Raising a lower bound with cutting planes, one fixed square at a time: 5 electrons in 5 orbitals of the radical cation of 2-azabutadiene

C₃H₅N⁺, the radical cation of 2-azabutadiene (SMILES C=CN=C, with its heavy atoms numbered from the left). Its heavy atoms lie in the xy plane. Bond lengths in Å: C1–C2 1.37; C2–N 1.29; N–C4 1.22. We keep 5 electrons in 5 localized ROHF/cc-pVDZ orbitals of the doublet, and freeze the other 24. Filled in the mean field: 1 = πz(C2–N), 2 = π(N–C4). Half filled: 3 = pz(C1) − pz(N). Empty: 4 = π*(N–C4), 5 = πz*(C1–C2–N).

Let a_p and b_p remove an up and a down electron from orbital p, and E_pq = a_p†a_q + b_p†b_q. Then H = Σ h_pq E_pq + ½ Σ (pq|rs) (E_pq E_rs − δ_qr E_ps) is defined by these rounded integrals, with h_pq = h_qp and (pq|rs) = (qp|rs) = (rs|pq). Any others are set to zero. That can drop small repulsion integrals, apart from their mean field, which we add to h. With that and the rounding, this H is only a model of the active space. Energies are in millihartree.
h11 = −2425, h22 = −2419, h33 = −1677, h44 = −1852, h55 = −1695, h13 = 212, h15 = −164, h24 = −338, h35 = 289
(11|11) = 513, (11|22) = 442, (11|33) = 320, (11|44) = 383, (11|55) = 434, (22|22) = 546, (22|33) = 256, (22|44) = 505, (22|55) = 331, (33|33) = 438, (33|44) = 230, (33|55) = 383, (44|44) = 543, (44|55) = 291, (55|55) = 483
(12|12) = 16, (13|13) = 65, (14|14) = 9, (15|15) = 99, (23|23) = 4, (24|24) = 143, (25|25) = 5, (34|34) = 3, (35|35) = 93, (45|45) = 4
(11|13) = −71, (11|15) = 33, (11|24) = 113, (11|35) = −91, (22|13) = −96, (22|15) = 81, (22|24) = 75, (22|35) = −85, (33|13) = 43, (33|24) = 49, (33|35) = 66, (44|13) = −81, (44|15) = 69, (44|24) = −10, (44|35) = −73, (55|13) = 11, (55|15) = −47, (55|24) = 79, (55|35) = −35
(12|14) = 10, (12|23) = −8, (12|25) = 8, (12|34) = −5, (12|45) = 7, (13|15) = −58, (13|24) = −29, (13|35) = 48, (14|23) = −5, (14|25) = 6, (14|34) = −4, (14|45) = 5, (15|24) = 27, (23|25) = −4, (23|34) = 3, (23|45) = −3, (24|35) = −27, (25|34) = −3, (25|45) = 4, (34|45) = −3

E₀ is the lowest energy of this finite-basis H for 5 electrons with total spin 1/2. ⟨H⟩ is linear in the moments γ_pq = ⟨E_pq⟩ and Γ(pq|rs) = ⟨E_pq E_rs⟩ − δ_qr γ_ps, the spin-free one- and two-electron reduced density matrices (RDMs). As H is real, we can take the state to be real, with γ_pq = γ_qp and Γ(pq|rs) = Γ(rs|pq) = Γ(qp|sr). Minimizing ⟨H⟩ over all values of the moments that meet a chosen set of necessary conditions is a semidefinite program, and gives a lower bound (the variational 2-RDM method, or bootstrap).

Our operators are the excitations E_pq, the triplet excitations M_pq = √6 b_p†a_q, the singlet pairs S_pq = b_q a_p + b_p a_q, the triplet pairs T_pq = √6 a_q a_p, the hole pairs S† and T†, and c_p = √2 a_p and c†. The square roots only clear fractions. Averaging a state over all directions of its spin leaves γ and Γ unchanged, so we always do so, for trial states too. Then γ and Γ determine the averages of our operators' products, through ⟨a_p†a_q⟩ = γ_pq/2, ⟨a_p†b_r†b_s a_q⟩ = [2Γ(pq|rs) + Γ(ps|rq)]/6 and ⟨a_p†a_r†a_s a_q⟩ = [Γ(pq|rs) − Γ(ps|rq)]/6, and the same with a and b exchanged.

The N-representability conditions that we impose are:
- Sum rules, two for the number of electrons and one for the total spin: Σ γ_pp = 5, Σ_r Γ(pq|rr) = 4γ_pq and Σ Γ(pq|qp) = −4.
- The square O†O has ⟨O†O⟩ ≥ 0 for every real combination O of the operators in a chosen basis, so that their moment matrix ⟨A†B⟩ is positive semidefinite. It has a block for each type of operator, and the constant 1 counts as type E. Complete blocks give the P (S, T), Q (S†, T†) and G (E, M) conditions.

For a cubic operator O, the three-body terms cancel in the anticommutator {O†, O} = O†O + OO†, which we take as its square. So ⟨{O†, O}⟩ ≥ 0 is one more condition on the same moments (Erdahl). Cubic operators in the basis get blocks of their own, with entries ⟨{A†, B}⟩. The blocks Ec and Ma hold the products E_pq c_r (spin 1/2) and M_pq a_r (spin 3/2), and if complete they give the T2 condition. Sc and Ta hold S_pq c_r (spin 1/2) and T_pq a_r (spin 3/2), and give T1. Not all are independent, as S_pq c_r + S_qr c_p + S_rp c_q = 0.

This H is small enough to diagonalize, so we do that first. To make a trial state, we take the main kets of the exact lowest state, and optimize and round their amplitudes. This trial state, which we don't normalize, gives an upper bound. In its kets, pq creates the singlet pair a_p†b_q† + a_q†b_p†, pp creates a_p†b_p†, and a lone p creates a_p†.
ψ = 500|11 22 3⟩ − 81|11 44 3⟩ − 52|22 55 3⟩ + 51|22 35 1⟩ − 44|22 33 1⟩ − 35|22 33 5⟩ + 19|15 22 3⟩ − 15|11 24 3⟩ + 12|11 24 5⟩ + 9|13 44 5⟩ + 9|44 55 3⟩ − 8|11 23 4⟩ − 8|24 33 1⟩ + 7|12 33 4⟩ + 7|12 45 3⟩ + 6|22 55 1⟩ + 5|33 44 5⟩ + 4|11 25 4⟩ − 4|15 24 3⟩ + 4|15 44 3⟩ + 4|33 44 1⟩ − 3|22 44 3⟩ − 2|24 33 5⟩
Its energy is U ≈ −7536.141, and its correlation energy, counted from its first ket, is 49. The orbitals hold 1.94, 1.94, 1.01, 0.06 and 0.04 electrons, each rounded separately. By the gap we mean U minus the lower bound, and by a gain or loss a rise or fall of the lower bound. We also use E₀ to judge our progress and decide when to stop.

We start with every linear and quadratic operator in the basis. The bound is then −7542.36.

Instead of enlarging the basis, we now add cutting planes: single conditions ⟨{O†, O}⟩ ≥ 0, in which O has up to 6 terms with fixed coefficients. The most violated cut on a few operators is the lowest eigenvector of their moment matrix at the minimizer. We also try 1 − θ times that matrix plus θ times the trial state's, which favours an O that nearly annihilates ψ. The eigenvectors are scaled and rounded to integers.

If the square averages to −v at the minimizer and to s in ψ, then moving the minimizer a fraction v/(v + s) of the way to ψ satisfies the cut. So its gain has the ceiling gap × v/(v + s). At each step we search the cubic operators for small sets that give a violated cut, and shortlist up to ten by cheap estimates that use ψ. We make their cuts for θ = 0, 0.5, 0.8 and 0.95, and discard any that the minimizer satisfies. We try the rest by solving again, and keep the best. Those that we show or work through are picked afterwards: the winner, and a random sample that favours cuts from the same set. Choices are made before rounding, and ties or very near ties are broken arbitrarily. Gains, losses and computed bounds follow from the rounded gaps, so a very small gain or loss shows as zero. Moments, matrix entries, weights and other diagnostics are each rounded from unrounded values, so they can disagree in the last digits, or show as zero when small. Numbers are computed in floating point unless they are called proved. Proved bounds are rounded outwards, and the windows between them come from the printed numbers, as do percentages. By the minimizer we mean the optimal moments, taken near their analytic centre if they aren't unique.

The dual solution is a certificate: it writes ⟨H⟩ as the bound plus nonnegative terms, such as weighted squares. A term's slack is its value in ψ, so the slacks add up to the gap and show where the bound, or ψ, falls short. In a tight certificate, an operator's square can therefore have a large weight only if the operator nearly annihilates ψ. A certificate's split into squares isn't unique, so squares that we quote in different places can come from different splits.

Step 1. The gap is 6.22. We try 14 cuts, and show 6.
Terms with most slack, taking at most one from each block: the square of E22 + 0.94 E44 − 0.6 E13 − 3.03 + … with weight 190 has 1.6; the square of M15 + 0.26 M11 − 0.18 M44 + 0.12 M35 + … with weight 66 has 0.9.
The minimizer has Γ(13|31) = −0.953 (−0.964 in ψ; coefficient 65 in ⟨H⟩, counting every term with this moment). For A = M11a3, B = M13a5 and C = M31a3,
⟨{A†, A}⟩ = 3γ11 − 3Γ(11|11) − Γ(11|33) − 2Γ(13|31) = −0.0139
⟨{A†, B}⟩ = 3Γ(11|15) + Γ(13|35) − Γ(15|33) = −0.228, ⟨{B†, B}⟩ = 3γ11 − 2Γ(11|33) − 2Γ(11|55) − Γ(13|31) − Γ(15|51) + Γ(33|55) − Γ(35|53) = 2.88
⟨{A†, C}⟩ = 3γ13 − 3Γ(11|13) − 3Γ(13|33) = −0.285, ⟨{B†, C}⟩ = 3Γ(13|15) = 0.23, ⟨{C†, C}⟩ = 3γ33 − Γ(11|33) − 2Γ(13|31) − 3Γ(33|33) = 2.89
In ψ, these entries are 0.0535; −0.22, 2.92; −0.25, 0.20, 2.93.
θ | O | ⟨{O†, O}⟩ | in ψ | ceiling | gain
0 | 10A + B + C | −5.4 | 2.2 | 4.4 | 0.42
0.5 | 11A + B + C | −6.7 | 2.4 | 4.6 | 0.45
0.95 | 12A + B + C | −8.1 | 2.7 | 4.7 | 0.46
0.5 | E32c4 − E34c2 | −0.15 | 0.008 | 5.9 | 0.56
0.8 | 9 M53a5 − 6 M51a5 − 5 M31a5 − M13a5 | −7.8 | 1.7 | 5.1 | 0.75
0 | S23c4 − S34c2 | −0.17 | 0.008 | 5.9 | 0.64
We keep the square of 9 M53a5 − 6 M51a5 − 5 M31a5 − M13a5. Since M31a5 takes an electron from the nearly empty πz*(C1–C2–N), and its adjoint puts an electron into the nearly full πz(C2–N), both nearly annihilate ψ, and its square averages to only 0.044 there.

Step 2. The gap is 5.47. We try 14 cuts, and show 7.
Slack in each block or other part of the certificate, leaving out any that rounds to zero: E 2.6, M 1.4, S 0.5, S† 0.6, cuts 0.4.
The minimizer has γ13 = 0.099 (0.092 in ψ; coefficient 424 in ⟨H⟩) and γ55 = 0.051 (0.043 in ψ). For A = S33c5, B = S13c5 and C = S11c3,
⟨{A†, A}⟩ = 8 − 8γ33 − 4γ55 + 4Γ(33|33) + 4Γ(33|55) = 0.0129
⟨{A†, B}⟩ = −4γ13 + 4Γ(13|33) + 2Γ(13|55) = −0.0224, ⟨{B†, B}⟩ = 4 − 2γ11 − 2γ33 − 2γ55 + 2Γ(11|33) + Γ(11|55) + 2Γ(13|31) + Γ(33|55) = 0.038
⟨{A†, C}⟩ = −4Γ(13|15) = −0.303, ⟨{B†, C}⟩ = 2γ15 − 2Γ(11|15) + 2Γ(13|35) = −0.306, ⟨{C†, C}⟩ = 8 − 8γ11 − 4γ33 + 4Γ(11|11) + 4Γ(11|33) = 3.95
In ψ, these entries are 0.0221; 0.0172, 0.0395; −0.267, −0.30, 3.88.
θ | O | ⟨{O†, O}⟩ | in ψ | ceiling | gain
0 | 6A + 5B + C | −2.7 | 0.49 | 4.6 | 0.79
0.5 | 7A + 5B + C | −3.3 | 0.42 | 4.9 | 0.74
0.8 | 9A + 5B + C | −4.6 | 0.40 | 5.0 | 0.60
0.95 | 10A + 4B + C | −4.5 | 0.36 | 5.1 | 0.40
0 | 11 M11a3 + M13a5 + M31a3 | −4.0 | 2.4 | 3.4 | 0.34
0.8 | 31 M11a3 + 3 M31a3 + 2 M13a5 − 2 M51a3 | −41 | 10 | 4.4 | 0.49
0.95 | 2 S23c4 − S34c2 | −0.23 | 0.016 | 5.1 | 0.20
We keep the square of 6 S33c5 + 5 S13c5 + S11c3. To see why S33c5 and S11c3 go together, note that S33c5|22 33 5⟩ = S11c3|11 22 3⟩. These kets have amplitudes −35 and 500 in ψ, so they cancel in S33c5 + 0.07 S11c3. Its square averages to 0.0038 in ψ, against 0.022 for S33c5 alone.

Step 3. The gap is 4.68. We try 18 cuts, and show 9.
The minimizer has γ55 = 0.047 (0.043 in ψ) and Γ(11|55) = 0.014 (0.019 in ψ). For A = S55c1, B = S13c5, C = S55c3 and D = S11c3,
⟨{A†, A}⟩ = 8 − 4γ11 − 8γ55 + 4Γ(11|55) + 4Γ(55|55) = 0.015
⟨{A†, B}⟩ = 2γ35 − 2Γ(11|35) − 2Γ(13|51) − 2Γ(35|55) = −0.0258, ⟨{B†, B}⟩ = 4 − 2γ11 − 2γ33 − 2γ55 + 2Γ(11|33) + Γ(11|55) + 2Γ(13|31) + Γ(33|55) = 0.0255
⟨{A†, C}⟩ = −4γ13 + 4Γ(13|55) = −0.3756, ⟨{B†, C}⟩ = 2γ15 − 2Γ(13|35) − 2Γ(15|33) − 2Γ(15|55) = 0.3126, ⟨{C†, C}⟩ = 8 − 4γ33 − 8γ55 + 4Γ(33|55) + 4Γ(55|55) = 3.884
⟨{A†, D}⟩ = −4Γ(15|35) = 0.147, ⟨{B†, D}⟩ = 2γ15 − 2Γ(11|15) + 2Γ(13|35) = −0.314, ⟨{C†, D}⟩ = 4Γ(15|15) = −0.88, ⟨{D†, D}⟩ = 8 − 8γ11 − 4γ33 + 4Γ(11|11) + 4Γ(11|33) = 3.92
In ψ, these entries are 0.035; −0.0258, 0.03949; −0.3354, 0.29964, 3.876; 0.0795, −0.2996, −0.798, 3.876.
θ | O | ⟨{O†, O}⟩ | in ψ | ceiling | gain
0 | 13A − 9B + 2C − D | −6.6 | 2.0 | 3.6 | 0.41
0.5 | 13A − 12B + 2C − D | −8.7 | 1.1 | 4.2 | 0.43
0.8 | 17B − 10A − 2C + D | −9.3 | 0.69 | 4.4 | 0.28
0.95 | 40B − 10A + 3D − 3C | −33 | 2.7 | 4.3 | 0.18
0.95 | 2 E32c4 − E34c2 | −0.15 | 0.016 | 4.2 | 0.09
0.95 | 6 M11a3 − 4 M11a5 + M31a3 | −1.3 | 1.1 | 2.54 | 0.21
0.8 | 10 M22a4 + M12a3 − M12a5 | −1.1 | 0.17 | 4.1 | 0.17
0.95 | 2 S23c4 − S34c2 | −0.20 | 0.016 | 4.3 | 0.14
0 | 9 S55c1 + S55c3 | −1.7 | 0.67 | 3.4 | 0.31
We keep the square of 13 S55c1 − 12 S13c5 + 2 S55c3 − S11c3. Since S13c5 takes an electron from the nearly empty πz*(C1–C2–N), and its adjoint puts an electron into the nearly full πz(C2–N), both nearly annihilate ψ, and its square averages to only 0.039 there.

Step 4. The gap is 4.25. We try 12 cuts, and show 5.
The minimizer has Γ(22|33) = 1.958 (1.968 in ψ) and Γ(23|32) = −0.995 (−0.985 in ψ; coefficient 4 in ⟨H⟩). For A = S23c4 and B = S34c2,
⟨{A†, A}⟩ = 4 − 2γ22 − 2γ33 − 2γ44 + 2Γ(22|33) + Γ(22|44) + 2Γ(23|32) + Γ(33|44) = −0.030
⟨{A†, B}⟩ = −2 + γ22 + γ33 + γ44 − Γ(22|33) − Γ(23|32) + Γ(24|42) − Γ(33|44) − Γ(34|43) = 0.027, ⟨{B†, B}⟩ = 4 − 2γ22 − 2γ33 − 2γ44 + Γ(22|33) + Γ(22|44) + 2Γ(33|44) + 2Γ(34|43) = −0.008
In ψ, these entries are 0.0036; 0.0015, 0.0075.
θ | O | ⟨{O†, O}⟩ | in ψ | ceiling | gain
0 | A − B | −0.092 | 0.0081 | 3.9 | 0.16
0.8 | 2A − B | −0.24 | 0.016 | 4.0 | 0.18
0.8 | 2 E32c4 − E34c2 | −0.20 | 0.016 | 3.9 | 0.15
0.8 | 12 M11a3 + M13a5 + M31a3 | −5.3 | 2.7 | 2.82 | 0.15
0.95 | 32 M11a3 + 3 M31a3 + 2 M13a5 − 2 M51a3 | −48 | 10 | 3.5 | 0.25
We keep the square of 32 M11a3 + 3 M31a3 + 2 M13a5 − 2 M51a3. Note that M11a3|22 33 1⟩ = M31a3|11 22 3⟩. These kets have amplitudes −44 and 500 in ψ, so they cancel in M11a3 + 0.088 M31a3. Its square averages to 0.032 in ψ, against 0.053 for M11a3 alone.

Step 5. The gap is 4.00. We try 27 cuts, and show 6.
Slack by part: E 1.72, M 0.63, S 0.29, S† 0.46, T 0.02, T† 0.07, cuts 0.81.
Terms with most slack: the square of E24 + 0.65 E15 + 0.6 E22 − 1.91 + … with weight 134 has 0.7; the square of M53a5 − 0.67 M51a5 − 0.56 M31a5 − 0.11 M13a5 with weight 18 has 0.38.
The minimizer has Γ(12|45) = −0.034 (−0.023 in ψ; coefficient 14 in ⟨H⟩) and Γ(12|43) = 0.026 (0.016 in ψ; coefficient −10 in ⟨H⟩). For A = M22a4, B = M12a3 and C = M12a5,
⟨{A†, A}⟩ = 3γ22 − 3Γ(22|22) − Γ(22|44) − 2Γ(24|42) = −0.0032
⟨{A†, B}⟩ = −2Γ(12|43) − Γ(13|42) = −0.0253, ⟨{B†, B}⟩ = 3γ11 − 2Γ(11|22) − 2Γ(11|33) − Γ(12|21) − Γ(13|31) + Γ(22|33) − Γ(23|32) = 0.17
⟨{A†, C}⟩ = −2Γ(12|45) − Γ(15|42) = 0.0452, ⟨{B†, C}⟩ = −2Γ(11|35) − Γ(13|51) + Γ(22|35) − Γ(23|52) = −0.007, ⟨{C†, C}⟩ = 3γ11 − 2Γ(11|22) − 2Γ(11|55) − Γ(12|21) − Γ(15|51) + Γ(22|55) − Γ(25|52) = 0.25
In ψ, these entries are 0.0051; −0.0145, 0.17; 0.028, −0.042, 0.26.
θ | O | ⟨{O†, O}⟩ | in ψ | ceiling | gain
0 | 6A + B − C | −0.53 | 0.19 | 2.94 | 0.18
0.5 | 7A + B − C | −0.71 | 0.17 | 3.2 | 0.20
0.8 | 10A + B − C | −1.3 | 0.17 | 3.5 | 0.19
0.95 | 17A − 2C + B | −3.7 | 0.45 | 3.6 | 0.18
0.8 | 6 E24c2 + 3 E22c4 + E13c2 − E15c2 + E35c2 | −0.16 | 0.20 | 1.78 | 0.05
0.95 | M52a4 | −0.0094 | 0.0015 | 3.4 | 0.05
We keep the square of 7 M22a4 + M12a3 − M12a5.

Step 6. The gap is 3.80. We try 18 cuts, and show 5.
The minimizer has Γ(23|32) = −0.999 (−0.985 in ψ; coefficient 4 in ⟨H⟩) and Γ(35|44) = −0.020 (−0.003 in ψ; coefficient −146 in ⟨H⟩). For A = E32c4 and B = E52c4,
⟨{A†, A}⟩ = 2γ33 + Γ(22|44) + 2Γ(23|32) − Γ(33|44) = −0.026
⟨{A†, B}⟩ = 2γ35 + 2Γ(23|52) − Γ(35|44) = 0.0115, ⟨{B†, B}⟩ = 2γ55 + Γ(22|44) + 2Γ(25|52) − Γ(44|55) = −0.003
In ψ, these entries are 0.0036; 0.002, 0.003.
θ | O | ⟨{O†, O}⟩ | in ψ | ceiling | gain
0 | 2A − B | −0.15 | 0.009 | 3.6 | 0.05
0.95 | A − B | −0.052 | 0.0026 | 3.6 | 0.07
0 | 16 S13c5 + 9 S55c1 + S11c3 | −2.4 | 1.2 | 2.53 | 0.06
0 | 4 S14c2 − 3 S34c2 − 2 S13c5 − 2 S55c1 + S44c1 | −0.43 | 0.27 | 2.33 | 0.05
0 | 3 T13a5 + T23a4 | −0.10 | 0.010 | 3.5 | 0.11
We keep the square of 3 T13a5 + T23a4.

Step 7. The gap is 3.69. We try 19 cuts, and show 7.
The minimizer has Γ(44|55) = 0.018 (0.005 in ψ) and Γ(23|45) = 0.007 (0.000 in ψ; coefficient −6 in ⟨H⟩). For A = M52a4 and B = M43a4,
⟨{A†, A}⟩ = 3γ55 + Γ(22|44) − 2Γ(22|55) − Γ(24|42) − Γ(25|52) − 2Γ(44|55) − Γ(45|54) = −0.0089
⟨{A†, B}⟩ = −2Γ(23|45) − Γ(25|43) = −0.0128, ⟨{B†, B}⟩ = 3γ44 − Γ(33|44) − 2Γ(34|43) − 3Γ(44|44) = 0.005
In ψ, these entries are 0.00147; −0.0001, 0.0116.
θ | O | ⟨{O†, O}⟩ | in ψ | ceiling | gain
0 | 2A + B | −0.082 | 0.017 | 3.1 | 0.09
0.8 | 3A + B | −0.15 | 0.024 | 3.2 | 0.11
0.95 | A | −0.0089 | 0.0015 | 3.2 | 0.02
0.8 | 3 M52a4 + M21a2 | −0.12 | 0.020 | 3.2 | 0.06
0 | 7 M52a4 + M42a5 | −0.52 | 0.29 | 2.37 | 0.02
0 | 2 M52a4 − M53a5 | −0.058 | 0.035 | 2.30 | 0.04
0.95 | 27 S22c4 − S11c4 + S25c1 − S33c4 | −3.5 | 0.14 | 3.5 | 0.05
We keep the square of 3 M52a4 + M43a4.

Step 8. The gap is 3.58. We try 17 cuts, and show 6.
The minimizer has γ44 = 0.061 (0.056 in ψ) and Γ(23|32) = −0.990 (−0.985 in ψ; coefficient 4 in ⟨H⟩). For A = S23c4, B = S24c5 and C = S34c2,
⟨{A†, A}⟩ = 4 − 2γ22 − 2γ33 − 2γ44 + 2Γ(22|33) + Γ(22|44) + 2Γ(23|32) + Γ(33|44) = −0.010
⟨{A†, B}⟩ = γ35 − Γ(22|35) − Γ(23|52) + Γ(34|45) = −0.0103, ⟨{B†, B}⟩ = 4 − 2γ22 − 2γ44 − 2γ55 + 2Γ(22|44) + Γ(22|55) + 2Γ(24|42) + Γ(44|55) = 0.021
⟨{A†, C}⟩ = −2 + γ22 + γ33 + γ44 − Γ(22|33) − Γ(23|32) + Γ(24|42) − Γ(33|44) − Γ(34|43) = 0.0103, ⟨{B†, C}⟩ = γ35 + Γ(23|52) − Γ(34|45) − Γ(35|44) = 0.0106, ⟨{C†, C}⟩ = 4 − 2γ22 − 2γ33 − 2γ44 + Γ(22|33) + Γ(22|44) + 2Γ(33|44) + 2Γ(34|43) = 0.008
In ψ, these entries are 0.0036; −0.0029, 0.014; 0.0015, 0.003, 0.008.
θ | O | ⟨{O†, O}⟩ | in ψ | ceiling | gain
0 | 2A + B − C | −0.11 | 0.013 | 3.2 | 0.04
0.95 | 3A + B − C | −0.21 | 0.022 | 3.2 | 0.03
0.8 | 40 M12a4 − 3 M22a3 − 2 M11a3 − 2 M11a5 + 2 M21a4 | −8.3 | 2.3 | 2.80 | 0.01
0.5 | 8 M11a5 − 8 M31a5 − 7 M51a5 + 7 M53a5 + 6 M22a5 − M31a3 | −3.4 | 1.4 | 2.54 | 0.08
0 | 9 M11a5 − 8 M31a5 − 8 M51a5 + 7 M53a5 − M31a3 | −2.0 | 2.2 | 1.70 | 0.10
0.95 | S23c4 − S25c4 | −0.028 | 0.0025 | 3.3 | 0.02
We keep the square of 9 M11a5 − 8 M31a5 − 8 M51a5 + 7 M53a5 − M31a3. Note that M11a5|22 35 1⟩ = M31a3|11 22 3⟩. These kets have amplitudes 51 and 500 in ψ, so they cancel in M11a5 − 0.1 M31a3. Its square averages to 0.053 in ψ, against 0.088 for M11a5 alone.

Step 9. The gap is 3.48. We try 29 cuts, and show 6.
The minimizer has Γ(23|32) = −0.991 (−0.985 in ψ; coefficient 4 in ⟨H⟩) and Γ(35|44) = −0.011 (−0.003 in ψ; coefficient −146 in ⟨H⟩). For A = E32c4, B = E34c2 and C = E52c4,
⟨{A†, A}⟩ = 2γ33 + Γ(22|44) + 2Γ(23|32) − Γ(33|44) = −0.0077
⟨{A†, B}⟩ = −γ33 − Γ(23|32) + Γ(24|42) − Γ(34|43) = 0.0136, ⟨{B†, B}⟩ = 2γ33 − Γ(22|33) + Γ(22|44) + 2Γ(34|43) = 0.00
⟨{A†, C}⟩ = 2γ35 + 2Γ(23|52) − Γ(35|44) = 0.0106, ⟨{B†, C}⟩ = −γ35 − Γ(23|52) − Γ(34|45) = −0.0016, ⟨{C†, C}⟩ = 2γ55 + Γ(22|44) + 2Γ(25|52) − Γ(44|55) = 0.003
In ψ, these entries are 0.0036; 0.0015, 0.008; 0.002, 0.0009, 0.0029.
θ | O | ⟨{O†, O}⟩ | in ψ | ceiling | gain
0 | 2A − B − C | −0.13 | 0.013 | 3.2 | 0.05
0.95 | 3A − 3C − B | −0.32 | 0.027 | 3.2 | 0.04
0.8 | 19 M12a4 + M21a4 | −2.8 | 0.49 | 3.0 | 0.05
0.8 | 10 M53a5 − 9 M51a5 − M13a5 + M33a5 + M41a4 + M42a5 | −1.6 | 0.86 | 2.26 | 0.13
0 | 16 M42a4 − 6 M52a5 − 5 M41a5 − 4 M51a4 + 3 M53a4 − M34a5 | −4.3 | 4.9 | 1.63 | 0.05
0 | S23c4 − S34c2 | −0.038 | 0.0081 | 2.87 | 0.03
We keep the square of 10 M53a5 − 9 M51a5 − M13a5 + M33a5 + M41a4 + M42a5.

Step 10. The gap is 3.35. We try 27 cuts, and show 6.
The minimizer has γ44 = 0.061 (0.056 in ψ) and Γ(33|44) = 0.053 (0.056 in ψ). For A = S33c4 and B = S35c2,
⟨{A†, A}⟩ = 8 − 8γ33 − 4γ44 + 4Γ(33|33) + 4Γ(33|44) = −0.012
⟨{A†, B}⟩ = 2Γ(24|53) = −0.0414, ⟨{B†, B}⟩ = 4 − 2γ22 − 2γ33 − 2γ55 + Γ(22|33) + Γ(22|55) + 2Γ(33|55) + 2Γ(35|53) = 0.128
In ψ, these entries are 0.0108; −0.0268, 0.1345.
θ | O | ⟨{O†, O}⟩ | in ψ | ceiling | gain
0 | 3A + B | −0.23 | 0.071 | 2.56 | 0.02
0.5 | 4A + B | −0.40 | 0.093 | 2.72 | 0.01
0.8 | 19 M12a4 + M21a4 | −2.0 | 0.49 | 2.69 | 0.03
0.8 | M12a4 | −0.0030 | 0.0011 | 2.45 | 0.01
0.5 | 24 M41a4 + 20 M21a2 + 13 M52a4 + 4 M42a5 + M23a4 | −11 | 3.6 | 2.52 | 0.07
0.8 | 21 S34c2 − 19 S23c4 − 9 S45c2 − 3 S44c1 − S22c3 | −22 | 1.7 | 3.1 | 0.05
We keep the square of 24 M41a4 + 20 M21a2 + 13 M52a4 + 4 M42a5 + M23a4.

Step 11. The gap is 3.28. We try 21 cuts, and show 5.
The minimizer has γ35 = −0.014 (−0.021 in ψ; coefficient 578 in ⟨H⟩) and γ44 = 0.061 (0.056 in ψ). For A = T23a4 and B = T24a5,
⟨{A†, A}⟩ = 6 − 3γ22 − 3γ33 − 3γ44 + Γ(22|33) + Γ(22|44) − Γ(23|32) − Γ(24|42) + Γ(33|44) − Γ(34|43) = 0.002
⟨{A†, B}⟩ = 3γ35 − Γ(22|35) + Γ(23|52) + Γ(34|45) − Γ(35|44) = 0.012, ⟨{B†, B}⟩ = 6 − 3γ22 − 3γ44 − 3γ55 + Γ(22|44) + Γ(22|55) − Γ(24|42) − Γ(25|52) + Γ(44|55) − Γ(45|54) = 0.003
In ψ, these entries are 0.002; −0.001, 0.001.
θ | O | ⟨{O†, O}⟩ | in ψ | ceiling | gain
0 | A − B | −0.019 | 0.0050 | 2.60 | 0.03
0.95 | 6 E52c4 − 4 E32c4 + 2 E34c2 − 2 E54c2 − E12c2 | −1.5 | 0.06 | 3.2 | 0.06
0.8 | 22 E31c5 + 4 E42c5 − 3 E31c1 + 3 E35c5 + 2 E41c4 − E22c5 | −1.8 | 5.4 | 0.82 | 0.02
0.95 | E32c4 − E52c4 | −0.033 | 0.0026 | 3.0 | 0.03
0.8 | S23c4 − S25c4 | −0.027 | 0.0025 | 3.0 | 0.02
We keep the square of 6 E52c4 − 4 E32c4 + 2 E34c2 − 2 E54c2 − E12c2.

Steps 12 to 19, showing only what we keep:
step | gap | θ | O | ⟨{O†, O}⟩ | in ψ | ceiling | gain
12 | 3.22 | 0.95 | 25 S14c2 − 23 S12c4 + 13 S23c4 − 11 S34c2 − 4 S22c5 − S44c3 | −39 | 1.7 | 3.1 | 0.05
13 | 3.17 | 0.5 | 9 S22c4 − S11c4 | −0.65 | 0.21 | 2.40 | 0.05
14 | 3.12 | 0 | 17 S13c5 − 13 S35c1 + 11 S33c5 + 3 S11c3 − 2 S55c3 | −10 | 0.8 | 2.89 | 0.21
15 | 2.914 | 0 | 2 T12a4 + T23a4 | −0.039 | 0.0017 | 2.79 | 0.110
16 | 2.804 | 0.95 | 10 M53a5 − 9 M51a5 + 5 M43a4 − 3 M41a4 − M13a5 + M33a5 | −2.9 | 0.78 | 2.21 | 0.035
17 | 2.769 | 0 | 9 S33c4 + 5 S33c2 − 3 S34c1 + S12c3 − S13c2 | −2.4 | 2.0 | 1.51 | 0.052
18 | 2.717 | 0 | 8 S15c4 + 3 S33c4 + 3 S35c2 − 3 S45c1 − 2 S55c2 + S35c4 | −1.3 | 1.5 | 1.26 | 0.098
19 | 2.619 | 0 | 11 S11c5 + 11 S14c2 − 9 S12c4 − 8 S24c3 − 4 S22c5 + S55c3 | −4.9 | 2.5 | 1.73 | 0.044

With 19 cuts, the bound is −7538.716 and the gap is 2.575. We stop here to keep the program small. These are the cuts' weights in the final certificate, and what each is now worth:
step | gain when added | weight now | loss if removed now
1 | 0.75 | 0 | 0.000
2 | 0.79 | 0 | 0.000
3 | 0.43 | 0.020 | 0.029
4 | 0.25 | 0.0062 | 0.048
5 | 0.20 | 0.26 | 0.052
6 | 0.11 | 3.1 | 0.157
7 | 0.11 | 0.64 | 0.018
8 | 0.10 | 0.031 | 0.011
9 | 0.13 | 0.17 | 0.147
10 | 0.07 | 0.0051 | 0.007
11 | 0.06 | 0.068 | 0.044
12 | 0.05 | 0.0084 | 0.131
13 | 0.05 | 0.033 | 0.002
14 | 0.21 | 0.072 | 0.47
15 | 0.110 | 3.4 | 0.064
16 | 0.035 | 0.054 | 0.074
17 | 0.052 | 0.090 | 0.152
18 | 0.098 | 0.17 | 0.135
19 | 0.044 | 0.019 | 0.044
Putting the cuts' terms into the basis instead (52 more operators), so that the solver can choose the coefficients, leaves a gap of 1.932.

For comparison, we can always take the most violated cut that we find, with θ = 0. To offset the factors √6, we divide the violations in blocks Ma and Ta by 1.5 before comparing them. That gives these cuts and gaps: S23c4 − S34c2 → 5.58; 8 S33c5 + 4 S13c5 + S11c3 → 4.83; 3 E52c4 − 3 E54c2 + 2 E23c2 + E11c3 − E44c3 + E55c3 → 4.61; 7 S13c5 − 6 S55c1 + 3 S33c5 + S11c3 − S55c3 → 4.21; S12c4 − S14c2 + S23c4 → 4.13; 2 E41c5 − 2 E45c1 + E23c1 → 4.01; 9 S12c4 − 9 S14c2 − 6 S23c4 + 6 S34c2 + 2 S22c5 + S44c3 → 3.82; 2 S25c4 − 2 S34c2 − 2 S45c2 + S24c3 → 3.79; 11 S45c2 − 10 S25c4 − 9 S34c2 + 7 S23c4 + 3 S44c1 + S22c3 → 3.68; 13 S33c4 − 3 S14c3 + 3 S35c2 + S12c3 → 3.66. After as many cuts, the search above had 3.28.

Completing every cubic block would leave a gap of 0.755.

The sum-of-squares certificate for the conditions that we chose, rounded to rational numbers and verified in exact arithmetic, proves E₀ ≥ −7538.717.

With the trial state, we have proved −7538.717 ≤ E₀ ≤ −7536.140, a window of 2.577, or 5.3% of ψ's correlation energy. Our earlier diagonalization gave E₀ ≈ −7536.261, so the lower bound is off by 2.456 and the upper by 0.121.